Partition function of an Ising antiferromagnet on the complete bipartite graph K(4,4)

Spins σ = ±1 on sites a to h have H = −ΣJσσ′ over 16 bonds.
J = −1: ag, ah, bg, bh, ce, cg, de, df, dg
J = −2: ae, af, be, bf, cf, ch, dh
Bound ln Z at kT = 3.

Bounds are rounded outwards (lower ones down, upper ones up), and the gaps between them come from the printed numbers.

As a trial state, keep only the tree af, be, bf, cf, cg, ch, dh. Correlations multiply along it, with t₁ = tanh(1/3) = 0.3215 and t₂ = tanh(2/3) = 0.5828, so the other bonds' J⟨σσ⟩ are: ae via fb, 2t₂³; ag via fc, t₁t₂²; ah via fc, t₂³; bg via fc, t₁t₂²; bh via fc, t₂³; ce via fb, t₂³; de via hcfb, t₂⁵; df via hc, t₂³; dg via hc, t₁t₂². Gibbs–Bogoliubov adds (3t₁t₂² + 6t₂³ + t₂⁵)/T to 8 ln 2 + 6 ln cosh(2/3) + ln cosh(1/3), so ln Z ≥ 7.372. Retuning the tree's correlations gives 8.528, with cg moving most, to −0.85.

If a random tree contains each bond with probability ρ, then H is the mean of tree models with couplings J/ρ, and convexity bounds ln Z from above. With the three trees
ae, bf, ce, cf, de, dg, dh
ag, be, bf, bh, cg, ch, df
ae, af, ah, be, bg, ch, dh
equally likely, ln Z ≤ 8 ln 2 + (19/3) ln cosh(1) + (2/3) ln cosh(2) ≤ 9.176. Weighting all spanning trees by Π|J| makes ρ = |J| times the effective resistance: it runs from 241/732 on ce to about 0.57 on dh. The unrounded values give 9.137.

Any n sites can hold Σρ ≤ n − 1, and within that limit the best ρ evens out |J|/ρ. The densest part is the whole graph, with Σ|J| = 23 for seven tree bonds. So ln Z ≤ 8 ln 2 + 7 ln cosh(23/21) ≤ 9.103, whatever the signs.

Splitting Z by the relative signs of some spins merges them into one, which feels the sum of their fields. Each line bounds one branch's ln Z with its own best ρ, after any constant ΣJσσ′/T among the merged spins.
e = f: field −4a − 4b − 3c − 2d; 7 ln 2 + 2 ln cosh(4/3) + 4 ln cosh(5/4) ≤ 8.810
e = −f: field c; 7 ln 2 + 5 ln cosh(2/3) + ln cosh(1/3) ≤ 5.944
e = f = h: field −5a − 5b − 5c − 4d; 6 ln 2 + 3 ln cosh(5/3) + 2 ln cosh(4/3) ≤ 8.5994
e = f = −h: field −3a − 3b − c; 6 ln 2 + 2 ln cosh(1) + 2 ln cosh(2/3) + ln cosh(1/3) ≤ 5.4960
e = −f = h: field −a − b − c − 2d; 6 ln 2 + ln cosh(2/3) + 4 ln cosh(7/12) ≤ 5.0116
e = −f = −h: field a + b + 3c + 2d; 6 ln 2 + ln cosh(1) + 4 ln cosh(2/3) ≤ 5.4226
e = f = h = g: field −6a − 6b − 6c − 5d; 5 ln 2 + 3 ln cosh(2) + ln cosh(5/3) ≤ 8.450
e = f = h = −g: field −4a − 4b − 4c − 3d; 5 ln 2 + 3 ln cosh(4/3) + ln cosh(1) ≤ 6.022
e = f = −h = g: field −4a − 4b − 2c − d; 5 ln 2 + 2 ln cosh(4/3) + ln cosh(2/3) + ln cosh(1/3) ≤ 5.143
e = f = −h = −g: field −2a − 2b + d; 5 ln 2 + 2 ln cosh(2/3) + ln cosh(1/3) ≤ 3.936
e = −f = h = g: field −2a − 2b − 2c − 3d; 5 ln 2 + ln cosh(1) + 3 ln cosh(2/3) ≤ 4.522
e = −f = h = −g: field −d; 5 ln 2 + ln cosh(1/3) ≤ 3.521
e = −f = −h = g: field 2c + d; 5 ln 2 + ln cosh(2/3) + ln cosh(1/3) ≤ 3.728
e = −f = −h = −g: field 2a + 2b + 4c + 3d; 5 ln 2 + ln cosh(4/3) + ln cosh(1) + 2 ln cosh(2/3) ≤ 5.022
The table sums Z over the branches, giving each its own retuned tree for the lower bound. The spins are picked greedily for the upper bound, in an untimed search. Gaps are relative to ln Z − 8 ln 2, which by enumeration is 3.090.
spins merged | ln Z ≥ | ln Z ≤ | gap | time
ef | 8.599 | 8.866 | 8.6% | 0.06 s
efh | 8.618 | 8.708 | 2.9% | 0.1 s
efhg | 8.635 | 8.636 | 0.032% | 0.02 s

Of 36 rings of 4 bonds, none is frustrated. Enumeration gives the levels −23 (×2), −15 (×2), −13 (×2), −11 (×10), … and ln Z = 8.635. Bethe's choice ρ = 1 gives 7.489, which the bounds already show to be too low. At other temperatures, without branching, ln Z is bounded as follows.
T | tree ≥ | exact | reweighted ≤
12 | 5.63 | 5.68 | 5.81
6 | 5.95 | 6.16 | 6.55
3/2 | 16.03 | 16.03 | 16.12
3/4 | 31.35 | 31.36 | 31.37